Width of the second band of the optical superlattice −3 cos 2x − 2 cos 4x + 2 cos 8x

An atom on the infinite line has H = −d²/dx² + V with V = −3 cos 2x − 2 cos 4x + 2 cos 8x, of period π, in recoil units. Bound the width of band 2, counting the lowest as 1.

Bounds are rounded outwards (lower ones down, upper ones up). Percentages, and bounds on the width for this V, come from the printed numbers.

V is even, so by Floquet theory gap n lies between the levels aₙ and bₙ that grow out of cos nx and sin nx. Band 2 runs from max(a₁, b₁) to min(a₂, b₂), and bounding all four as below shows that these are b₁ and a₂. Subdividing the period proves V ≥ v = −4.68, against −7 from the amplitudes alone.

b₁ is the lowest level among sin x, sin 3x, sin 5x, …, where
V sin x = 1.5 sin x − 0.5 sin 3x − sin 5x − sin 7x + sin 9x
V sin 3x = −0.5 sin x − 2.5 sin 5x − sin 7x + sin 11x
V sin 5x = −sin x − 2.5 sin 3x − 1.5 sin 7x − sin 9x + sin 13x
Twice the mean of f(H − E)g, for f and g up to sin 5x, is the matrix

  [2.5 − E, −0.5, −1]
  [−0.5, 9 − E, −2.5]
  [−1, −2.5, 25 − E]

At E = 2.397 its pivots in Gaussian elimination (exact in sign) are 0.103, 4.18 and −0.0581. As one is negative, min–max gives b₁ < 2.397. On the omitted waves H − E ≥ q² + v − E, where q ≥ 7 is the wave number. So the Schur complement is at least the matrix minus Σ uuᵀ/(q² + v − E), with u each wave's column of couplings. For the lower bound take E = 2.351:

omitted | u | denominator
sin 7x | (−1, −1, −1.5) | 49 − 4.68 − 2.351 = 41.969
sin 9x | (1, 0, −1) | 81 − 4.68 − 2.351 = 73.969
sin 11x | (0, 1, 0) | 121 − 4.68 − 2.351 = 113.969
sin 13x | (0, 0, 1) | 169 − 4.68 − 2.351 = 161.969

The entries that change are
(1, 1): 0.149 − 1/41.969 − 1/73.969 ≈ 0.1116537
(1, 2): −0.5 − 1/41.969 ≈ −0.5238271
(1, 3): −1 − 1.5/41.969 + 1/73.969 ≈ −1.0222215
(2, 2): 6.649 − 1/41.969 − 1/113.969 ≈ 6.6163986
(2, 3): −2.5 − 1.5/41.969 ≈ −2.5357407
(3, 3): 22.649 − 2.25/41.969 − 1/73.969 − 1/161.969 ≈ 22.5756958

The pivots become 0.112, 4.16 and 0.292. As none is negative, b₁ ≥ 2.351.

a₂ is the second level among 1, cos 2x, cos 4x, …, where
V × 1 = −3 cos 2x − 2 cos 4x + 2 cos 8x
V cos 2x = −1.5 − cos 2x − 1.5 cos 4x + cos 10x
V cos 4x = −1 − 1.5 cos 2x + cos 4x − 1.5 cos 6x − cos 8x + cos 12x
Up to cos 4x the matrix is

  [−2E, −3, −2]
  [−3, 3 − E, −1.5]
  [−2, −1.5, 17 − E]

At E = 4.065 its pivots are −8.13, 0.0420 and −0.394. As two are negative, a₂ < 4.065. For the lower bound take E = 4.045:

omitted | u | denominator
cos 6x | (0, 0, −1.5) | 36 − 4.68 − 4.045 = 27.275
cos 8x | (2, 0, −1) | 64 − 4.68 − 4.045 = 55.275
cos 10x | (0, 1, 0) | 100 − 4.68 − 4.045 = 91.275
cos 12x | (0, 0, 1) | 144 − 4.68 − 4.045 = 135.275

The entries that change are
(1, 1): −8.09 − 4/55.275 ≈ −8.162365
(1, 3): −2 + 2/55.275 ≈ −1.963817
(2, 2): −1.045 − 1/91.275 ≈ −1.055956
(3, 3): 12.955 − 2.25/27.275 − 1/55.275 − 1/135.275 ≈ 12.847023

The pivots become −8.16, 0.0467 and 0.342. As only one is negative, a₂ ≥ 4.045.

So 1.648 ≤ a₂ − b₁ ≤ 1.714. With other numbers of waves in each sector:

waves | b₁ | a₂ | uncertainty/width | time
2 | [2.33, 2.47] | [4.023, 4.099] | 13% | 2 ms
3 | [2.351, 2.397] | [4.045, 4.065] | 3.9% | 2 ms
4 | [2.356, 2.368] | [4.045, 4.064] | 1.8% | 2 ms
5 | [2.35683, 2.35694] | [4.0469, 4.0551] | 0.49% | 2 ms
6 | [2.356835, 2.356868] | [4.047381, 4.047404] | 0.0033% | 2 ms
7 | [2.3568358, 2.3568394] | [4.0473821, 4.0473838] | 0.00031% | 2 ms

The width therefore lies in [1.6905427, 1.6905480], about 56% of the free value 4 − 1. Against a₂ ≈ 4.04738, the upper bound from three waves, 4.06405, is 0.01667 too high and the lower one, 4.04592, is 0.00146 too low. Using the smallest denominator throughout would leave it 0.03104 too low. Aronszajn's projection of V − v on the same waves leaves it 0.00134 too low.

A band's Wannier function is centred on x = 0 if its two edges have the same parity, and on π/2 otherwise (Kohn, Zak). Certified with up to 24 waves, and rounded outwards:

band | bottom | top | centre
1 | a₀ ≥ −1.33 | a₁ ≤ −1.18 | 0
2 | b₁ ≥ 2.35 | a₂ ≤ 4.05 | π/2
3 | b₂ ≥ 4.61 | b₃ ≤ 8.65 | 0
4 | a₃ ≥ 9.56 | b₄ ≤ 15.13 | π/2

Changing one amplitude:

amplitude of cos 8x | width of band 2
−2 | [1.55, 1.56]
0 | [1.62, 1.63]
1 | [1.65, 1.66]
2 | [1.69, 1.70]
4 | [1.74, 1.75]
6 | [1.78, 1.79]